Lattice gas on the bcc lattice, with a hard core, V₃, V₄ and V₅

The infinite bcc lattice consists of the integer points (x, y, z) with all three coordinates even or all odd, with metric R² = x² + y² + z². Each site has an occupation n = 0 or 1, and H = Σ V nᵢnⱼ, counting each pair once, with couplings labelled by symmetry class. No two particles may form a pair of class 1 or 2.

class | R² | example | pairs per site
1 | 3 | (0,0,0) to (1,1,1) | 4
2 | 4 | (0,0,0) to (2,0,0) | 3
3 | 8 | (0,0,0) to (2,2,0) | 6
4 | 11 | (0,0,0) to (3,1,1) | 12
5 | 12 | (0,0,0) to (2,2,2) | 4

Bound the least energy per site E₀ at each density θ from 0 to close packing, for (V₃, V₄, V₅) = (5, 1, −4), (4, 3, 1) and (5, 2, 1).

With spatial averages θ = ⟨n⟩ and P = ⟨nᵢnⱼ⟩, the energy per site is E = 6V₃P₃ + 12V₄P₄ + 4V₅P₅. An inequality that holds in every state of a small cluster can be averaged over all the cluster's symmetry images. That makes it a linear constraint on these moments in any configuration, periodic or not. Below, a, b, c, … are the values on a cluster's sites, in order, and brackets give the classes of their pairs. Coexisting domains of two structures attain the chord between their points (θ, E). Kanamori's method proves a chord to be E₀ by writing E minus the chord as a sum of nonnegative terms.

For (5, 1, −4), E = 30P₃ + 12P₄ − 16P₅. A search of periodic cells suggests these structures, with moments (θ, P₃, P₄, P₅):
I: the empty lattice; (0, 0, 0, 0); E = 0
II: particles only at (0,0,0), with periods (2,2,2), (2,−2,2), (−2,2,2) (8-site cell, space group Im-3m); (1/8, 0, 0, 1/8); E = −2
III: particles only at (0,0,0), (2,2,0), (−1,3,1), (0,−2,2), (−2,0,2), (1,1,3), with periods (4,4,0), (4,0,4), (0,4,4) (32-site cell, space group Fd-3m); (3/16, 1/16, 1/16, 1/32); E = 17/8
IV: particles only where x + y + z ≡ 0 mod 4 (4-site cell, D0₃ order); (1/4, 1/4, 0, 0); E = 15/2

On the 6-site cluster a (0,0,0), b (2,2,0), c (1,−1,1), d (−1,1,1), e (0,0,2), f (2,2,2) [ac, ad, ae, bf, ce, de excluded; ab, cd, ef in class 3; bc, bd, cf, df in 4; af, be in 5], the integer N = a−b+c+d+e−f has ⟨N⟩ = 2θ and ⟨N²⟩ = 6θ − 2P₃ − 8P₄ − 4P₅, so N(N−1) ≥ 0 gives L₁ = 2θ − P₃ − 4P₄ − 2P₅ ≥ 0.
Chord I–II is exact, as E + 16θ = 8L₁ + 38P₃ + 44P₄ ≥ 0.
On the 8-site cluster a (−1,1,−1), b (1,1,−1), c (0,0,0), d (2,0,0), e (0,2,0), f (2,2,0), g (−1,1,1), k (1,1,1) [ab, ac, ae, ag, bc, bd, be, bf, bk, cd, ce, cg, ck, df, dk, ef, eg, ek, fk, gk excluded; ak, bg, cf, de in 3; ad, af, dg, fg in 4], N = a+b+c+d+e+f+g+k has ⟨N⟩ = 8θ and ⟨N²⟩ = 8θ + 8P₃ + 8P₄, so (N−1)(N−2) ≥ 0 gives L₂ = 1 − 8θ + 4P₃ + 4P₄ ≥ 0.
On a (1,−1,−1), b (1,1,−1), c (0,0,0), d (2,0,0), e (2,2,0), f (1,−1,1), g (−1,1,1), k (0,0,2), add these lines, whose means follow the arrows:
  e + g → 2θ
  −(bg + ce) → −2P₃
  −(dg + ef + eg) → −3P₄
  −(ag + ek) → −2P₅
Over 26 allowed states the least sum is 0, so L₃ = 2θ − 2P₃ − 3P₄ − 2P₅ ≥ 0.
Chord II–III is exact, as E − (66θ − 41/4) = 5L₁ + (41/4)L₂ + 3L₃ ≥ 0.
On the tetrahedron a (1,1,−1), b (0,0,0), c (0,2,0), d (3,1,1) [ab, ac, bc excluded; ad in 3; bd, cd in 4], N = a+b+c−d has ⟨N⟩ = 2θ and ⟨N²⟩ = 4θ − 2P₃ − 4P₄, so N(N−1) ≥ 0 gives L₄ = θ − P₃ − 2P₄ ≥ 0.
Chord III–IV is exact, as E − (86θ − 14) = 14L₂ + 8L₃ + 10L₄ ≥ 0.
Also 1/4 − θ = (1/4)L₂ + L₄ + P₄, so IV is close-packed.

So at chemical potential μ the ground state has θ = 1/8 for −16 < μ < 66 and θ = 3/16 for 66 < μ < 86. A linear program at fixed θ also bounds E₀, starting from the range that the one-site moment leaves each term alone (Fréchet's inequalities). The table gives its bound at the θ of II, III and IV as larger clusters are admitted, and the worst gap there, relative to |E| = 15/2 of IV.

θ | 1/8 | 3/16 | 1/4 | gap
each term alone (Fréchet) | −2 | −3 | −4 | 153%
plus L on ≤ 4 sites | −2 | −3 | −4 | 153%
plus L on ≤ 6 sites | −2 | −3 | −4 | 153%
plus L on ≤ 8 sites | −2 | 17/8 | 15/2 | 0

For (4, 3, 1), E = 24P₃ + 36P₄ + 4P₅. The candidates are:
I: θ = 0, E = 0
V: particles only where 6x + 5y + 3z ≡ 0 mod 15 (15-site cell, space group I4/m); (1/15, 0, 0, 0); E = 0
II: θ = 1/8, E = 1/2
VI: particles only at (0,0,0), (2,0,2), (0,2,2), with periods (4,0,0), (0,4,0), (0,0,4) (16-site cell, space group Pm-3m); (3/16, 1/8, 0, 0); E = 3
IV: θ = 1/4, E = 6

Chord I–V is exact, as E = 24P₃ + 36P₄ + 4P₅ ≥ 0.
On a (0,0,−2), b (1,−1,−1), c (−1,1,−1), d (1,1,−1), e (0,−2,0), f (−2,0,0), g (0,0,0), k (2,0,0), l (0,2,0), m (2,2,0), o (−1,−1,1), p (1,−1,1), r (−1,1,1), s (1,1,1), t (3,1,1), u (1,3,1), v (0,0,2), w (2,0,2), β (0,2,2), γ (2,2,2), ζ (1,1,3), add:
  −(b + c + d + g + k + l + m + o + p + r + s + v + w + β + γ) → −15θ
  ae + af + bc + bo + bs + co + cs + dp + dr + ef + gm + gw + gβ + kl + kv + kγ + lv + lγ + mw + mβ + os + pr + tu + tζ + uζ + vγ + wβ → 27P₃
  ao + ap + ar + bf + bl + bm + bv + bw + ce + ck + cm + cv + cβ + de + df + dv + dw + dβ + dγ + er + fp + ko + kr + ku + kζ + lo + lp + lt + lζ + mp + mr + mζ + ow + oβ + pβ + pγ + rw + rγ + tv + tβ + uv + uw → 42P₄
  br + cp + do + gγ + kβ + lw + mv → 7P₅
  bβ + bγ + cw + cγ + mo + oγ − (at + au + et + eζ + fu + fζ) → 0, in a further class 7, with R² = 19
Over 1,064 allowed states the least sum is −1, so L₅ = 1 − 15θ + 27P₃ + 42P₄ + 7P₅ ≥ 0.
Chord V–II is exact, as E − ((60/7)θ − 4/7) = (4/7)L₅ + (60/7)P₃ + 12P₄ ≥ 0.
On a (0,0,0), b (2,0,0), c (0,2,0), d (2,2,0), e (−1,−1,1), f (1,−1,1), g (3,−1,1), k (−1,1,1), l (1,1,1), m (3,1,1), o (0,0,2), p (2,0,2), r (0,2,2), s (2,2,2), add:
  −2(c + d + e + g + k + m + r + s) − 3(a + b + o + p) − 4(f + l) → −36θ
  2(ap + bo + el + fk + fm + gl) + ad + ar + bc + bs + co + cs + dp + dr + os + pr → 22P₃
  2(ag + be + ce + cf + df + dg + ep + er + fr + fs + go + gs + kp + mo) + am + bk + ks + mr → 32P₄
  as + br + cp + do → 4P₅
Over 115 allowed states the least sum is −4, so L₆ = 2 − 18θ + 11P₃ + 16P₄ + 2P₅ ≥ 0.
Chord II–VI is exact, as E − (40θ − 9/2) = (1/2)L₂ + 2L₆ + 2P₄ ≥ 0.
Chord VI–IV is exact, as E − (48θ − 6) = 6L₂ + 12P₄ + 4P₅ ≥ 0.
So θ = 1/15 for 0 < μ < 60/7, θ = 1/8 for 60/7 < μ < 40 and θ = 3/16 for 40 < μ < 48. At θ = 1/4 the linear program's bound, with Fréchet's inequalities always kept, drops from 6 to 49/9 without L₂. No other single L matters there.

For (5, 2, 1), E = 30P₃ + 24P₄ + 4P₅. The candidates are:
I: θ = 0, E = 0
V: θ = 1/15, E = 0
II: θ = 1/8, E = 1/2
VII: particles only where x − 4y + z ≡ 0 mod 12 (6-site cell, space group C2/m); (1/6, 1/36, 1/18, 1/24); E = 7/3
VIII: particles only where x + y + z ≡ 0 mod 5 (5-site cell, space group R-3m); (1/5, 1/10, 1/20, 0); E = 21/5
IV: θ = 1/4, E = 15/2

Chord I–V is exact, as E = 30P₃ + 24P₄ + 4P₅ ≥ 0.
Chord V–II is exact, as E − ((60/7)θ − 4/7) = (4/7)L₅ + (102/7)P₃ ≥ 0.
On a (1,1,−1), b (0,0,0), c (2,0,0), d (0,2,0), e (2,2,0), f (1,−1,1), g (−1,1,1), k (1,1,1), l (3,1,1), m (1,3,1), o (0,0,2), p (2,0,2), r (0,2,2), s (2,2,2), t (1,1,3), add:
  −2(a + f + g + l + m + t) − 3(b + c + d + e + o + p + r + s) − 4k → −40θ
  2(be + bp + br + cd + co + cs + do + ds + ep + er + os + pr) + af + ag + al + am + fg + fl + ft + gm + gt + lm + lt + mt → 36P₃
  ao + ap + ar + as + bl + bm + bt + cg + cm + ct + df + dl + dt + ef + eg + et + fr + fs + gp + gs + lo + lr + mo + mp → 24P₄
  2(bs + cr + dp + eo) → 8P₅
Over 167 allowed states the least sum is −4, so L₇ = 1 − 10θ + 9P₃ + 6P₄ + 2P₅ ≥ 0.
Chord II–VII is exact, as E − (44θ − 5) = 3L₂ + 2L₇ ≥ 0.
On a (−1,1,−1), b (1,1,−1), c (−2,0,0), d (0,0,0), e (2,0,0), f (−2,2,0), g (0,2,0), k (2,2,0), l (−1,−1,1), m (1,−1,1), o (−1,1,1), p (1,1,1), r (−1,3,1), s (1,3,1), t (−2,0,2), u (0,0,2), v (2,0,2), w (−2,2,2), β (0,2,2), γ (2,2,2), ζ (−1,1,3), η (1,1,3), add:
  −2(a + b + l + m + o + p + r + s + ζ + η) − 3(d + g + u + β) → −32θ
  2(dβ + gu) + al + ap + ar + bm + bo + bs + lp + lζ + mo + mη + os + oη + pr + pζ + rζ + sη → 20P₃
  au + aβ + bu + bβ + dr + ds + dζ + dη + gl + gm + gζ + gη + lβ + mβ + ru + su − (cp + eo + fp + ko + ov + oγ + pt + pw) → 8P₄
  am + as + bl + br + lη + mζ + rη + sζ → 8P₅
Over 1,129 allowed states the least sum is −4, so L₈ = 1 − 8θ + 5P₃ + 2P₄ + 2P₅ ≥ 0.
Chord VII–VIII is exact, as E − (56θ − 7) = 5L₂ + 2L₈ ≥ 0.
Chord VIII–IV is exact, as E − (66θ − 9) = 9L₂ + 6L₄ + 4P₅ ≥ 0.
So θ = 1/15 for 0 < μ < 60/7, θ = 1/8 for 60/7 < μ < 44, θ = 1/6 for 44 < μ < 56 and θ = 1/5 for 56 < μ < 66. At θ = 1/4 the linear program's bound drops from 15/2 to 37/6 without L₂. No other single L matters there.

The searches whose results were kept took 1 s, with candidate clusters and inequalities already listed.